Boundary terms in a cluster bound for the periodic Anderson model on the honeycomb lattice at n = 11/6

Spin-½ electrons move on an infinite two-dimensional lattice with sites A and B in each cell. Each site i also has a second orbital, labelled i′. Each cell's bonds, with the far end's cell offset in brackets, are A–B, B–A(1,0), B–A(0,1). Each site has three bonds.

  H = −Σ_bonds t T_ij + Σ_sites [U₂ d_i′ + ε′ n_i′ − v T_ii′],

with T_ij = Σ_σ (c†_iσ c_jσ + h.c.), n_i = n_i↑ + n_i↓ and d_i = n_i↑ n_i↓. Here t = 1, U₂ = 2, ε′ = −1 and v = 0.5. There are n = 11/6 electrons per site, or 11/3 per cell, and e is the ground-state energy per site.

Take the cluster A00 B00 A01, with sites numbered 1 to 3 in that order. Sites are named by position, so B10 is site B of cell (1,0). Which equalities between the means of equivalent operators raise its lower bound on e most, starting from equal weights?

Bounds are rounded outwards (lower ones down, upper ones up). Gaps and percentages come from the printed numbers.

Averaging a ground state over the lattice's symmetries keeps its energy and gives equivalent terms equal means. All sites are equivalent. So if a cluster operator h has the same total coefficient, for each type of term, as one cell of H − μ Σ (n_i + n_i′), then 2e − (11/3)μ = ⟨h⟩, which is at least the lowest level λ of h over all sectors of particle number and Sᶻ. Each bound has its own best μ, and a cluster's means refer to a mixture of the lowest states of h with the right density. The cluster has the bonds 12 23. Equal weights give
  h = −(1/3)(T_11′ + T_22′ + T_33′) − 1.5(T_12 + T_23) + (4/3)(d_1′ + d_2′ + d_3′) − (2/3)(n_1′ + n_2′ + n_3′) − μ[(2/3)(n_1 + n_1′ + n_2 + n_2′ + n_3 + n_3′)],
and e ≥ −3.2978 at μ ≈ −0.26. The largest sector has 400 states. Some of the means that should agree are (uncertified)
  d_1′ 0.044, d_2′ 0.009;
  n_1′ 0.935, n_2′ 0.997;
  T_11′ 0.838, T_22′ 0.269;
  n_1 0.819, n_2 0.994.

Upper bounds come from trial states. Uncorrelated sites, filled at random so as to minimize just the on-site terms, have energy about −1.5495. A Hartree–Fock state (local spins up to 0.45 per orbital, a net spin of 0.43 per site) gives e ≤ −2.6168. Separate strips holding 5/6 of the bonds, in matrix-product states of bond dimension 50, give e ≤ −2.4779. A gap is the distance from a lower bound to −2.6168, relative to the energy −1.5495 + 2.6168 = 1.0673 gained over the uncorrelated sites.

If operators F and G are equivalent in the lattice, a multiple of F − G may be added to h, and the best one forces ⟨F⟩ = ⟨G⟩. Below, operators are averaged over the permutations generated by (1 3). We write S_i for the spin at i, X_ij = Σ_σ (c†_iσ c_jσ + h.c.) n_i,−σ, Y_ij = Σ_σ (c†_iσ c_jσ + h.c.)(n_i,−σ − n_j,−σ)² and S_ij = ½ c†_i σ c_j + h.c. (σ being the Pauli matrices). For the five types of operator whose means disagree most, among simple ones on up to three orbitals, imposing just the most violated relation gives
  n_2 T_11′ − n_1 T_22′, with mean 0.588: e ≥ −3.2386;
  n_2′ T_11′ − n_1′ T_22′, with mean 0.581: e ≥ −3.2489;
  T_11′ − T_22′, with mean 0.569: e ≥ −3.2461;
  Y_11′ − Y_22′, with mean 0.391: e ≥ −3.2486;
  n_2 n_2′ − n_1 n_1′, with mean 0.293: e ≥ −3.2692.
Each step below makes such trials and keeps the best, reoptimizing all coefficients. An arrow is a translation, and ~ another symmetry.
step | F | G | their sites | ⟨F⟩, ⟨G⟩ before | both after | lower bound | its rise as a share of the starting gap
1 | n_2 T_11′ | n_1 T_22′ | B00 A00 ~ A00 B00 | 0.812, 0.224 | 0.415 | −3.2386 | 8.7%
2 | S_2·S_2′ | S_1·S_1′ | B00 ~ A00 | −0.027, −0.148 | −0.042 | −3.2229 | 2.3%
3 | n_2 n_2′ | n_1 n_1′ | B00 ~ A00 | 0.929, 0.754 | 0.809 | −3.2069 | 2.3%
4 | T_11′ | T_22′ | A00 ~ B00 | 0.504, 0.433 | 0.466 | −3.2029 | 0.6%
5 | X_2′1 | X_1′2 | B00 A00 ~ A00 B00 | 0.122, 0.050 | 0.091 | −3.1977 | 0.8%
6 | T_1′2 | T_12′ | A00 B00 ~ A00 B00 | 0.052, −0.052 | 0.013 | −3.1907 | 1.0%
7 | n_1′ T_12 | n_2′ T_12 | A00 B00 ~ B00 A00 | 1.349, 1.268 | 1.331 | −3.1845 | 0.9%
8 | n_1′ d_1 | n_2′ d_2 | A00 ~ B00 | 0.197, 0.168 | 0.168 | −3.1842 | 0.04%
9 | S_1′·S_12 | S_2′·S_12 | A00 B00 ~ B00 A00 | 0.019, −0.009 | −0.008 | −3.1829 | 0.2%
10 | S_1′·S_12′ | S_2′·S_1′2 | A00 B00 ~ B00 A00 | 0.122, 0.091 | 0.077 | −3.1827 | 0.03%
11 | X_1′2′ | X_2′1′ | A00 B00 ~ B00 A00 | −0.070, −0.091 | −0.082 | −3.1826 | 0.01%

Steps 1, 2, 3, 5, 6, 7, 8, 9, 10 and 11 bring in operators that h did not contain. Rounded to three decimals, the final certificate, at μ = −0.342, adds to h
  0.01(n_2 T_11′ − n_1 T_22′) + 0.161(S_2·S_2′ − S_1·S_1′) + 0.47(n_2 n_2′ − n_1 n_1′) + 0.394(T_11′ − T_22′) + 0.859(X_2′1 − X_1′2) + 0.45(T_1′2 − T_12′) + 0.328(n_1′ T_12 − n_2′ T_12) + 0.027(n_1′ d_1 − n_2′ d_2) + 0.204(S_1′·S_12 − S_2′·S_12) + 0.02(S_1′·S_12′ − S_2′·S_1′2) + 0.014(X_1′2′ − X_2′1′).
With 0, 1, 2, … electrons the lowest levels are about 0.00, −2.21, −4.36, −4.73, −5.099, −5.111, −5.111, −5.111, −4.78, −4.06, −3.32, −0.40, 2.74. The proved minimum gives e ≥ [−5.1115 − 0.342 × 11/3]/2 ≥ −3.1828. A separate certificate, not shown, has less rounded coefficients, and its own minimum over all particle numbers gives −3.1826.

Optimizing the weights of H's terms imposes 4 relations and gives −3.2157. Whole families (on any orbitals, primed or not), with P_ij = c†_i↑ c†_i↓ c_j↓ c_j↑ + h.c. and R_kij = c†_k↑ c†_k↓ (c_i↓ c_j↑ + c_j↓ c_i↑) + h.c., add to that:
family | more relations | lower bound | share of that gap closed
+ X_ij | 6 | −3.1992 | 2.8%
+ n_k S_i·S_j | 6 | −3.2019 | 2.3%
+ S_i·S_j | 2 | −3.2020 | 2.3%
+ P_ij | 2 | −3.2083 | 1.2%
+ d_k S_i·S_j | 6 | −3.2096 | 1.0%
+ d_k T_ij | 6 | −3.2101 | 0.9%
+ n_i n_j | 2 | −3.2104 | 0.9%
+ n_i d_j | 6 | −3.2108 | 0.8%
+ n_k n_i n_j | 2 | −3.2113 | 0.7%
+ d_i d_j | 2 | −3.2121 | 0.6%
+ Y_ij | 2 | −3.2127 | 0.5%
+ n_k T_ij | 6 | −3.2140 | 0.3%
+ d_i | 1 | −3.2147 | 0.2%
+ S_k·S_ij | 6 | −3.2150 | 0.1%
+ R_kij | 6 | −3.2153 | 0.1%
+ the families on up to two orbitals together | 24 | −3.1829 | 5.5%
+ the families on up to three orbitals together | 62 | −3.1811 | 5.8%
The first eight families' largest mismatches at the optimized weights are X_2′1 0.138 against X_1′2 0.021; n_1′ S_2·S_2′ −0.035 against n_2′ S_1·S_1′ −0.126; S_2·S_2′ −0.036 against S_1·S_1′ −0.130; P_1′2 −0.0002 against P_12′ −0.012; d_1 S_2·S_2′ 0.005 against d_2 S_1·S_1′ −0.023; d_2 T_11′ 0.089 against d_1 T_22′ 0.071; n_1′ n_2 0.836 against n_1 n_2′ 0.823; n_1′ d_2 0.178 against n_2′ d_1 0.160.
The family T_ij, with one relation, gains next to nothing alone and has no row. The last row took 5 s from a warm start, and the eleven chosen relations reach 99% of its gain over their starting point.

The gap 0.5643 of the best bound splits among the terms of H by the difference of their uncertified means:
term | coefficient per site | mean in the bound | in the best trial state | part of the gap
d_i′ | 2 | 0.012 | 0.020 | 0.016
n_i′ | −1 | 0.989 | 0.935 | 0.054
T_ii′ | −0.5 | 0.388 | 0.540 | −0.076
T_ij | −1.5 | 1.348 | 0.968 | 0.570

Result: −3.1811 ≤ e ≤ −2.6168, a gap of 53%. The lower bound comes from adding the families on up to three orbitals together, by a separate certificate that is not shown.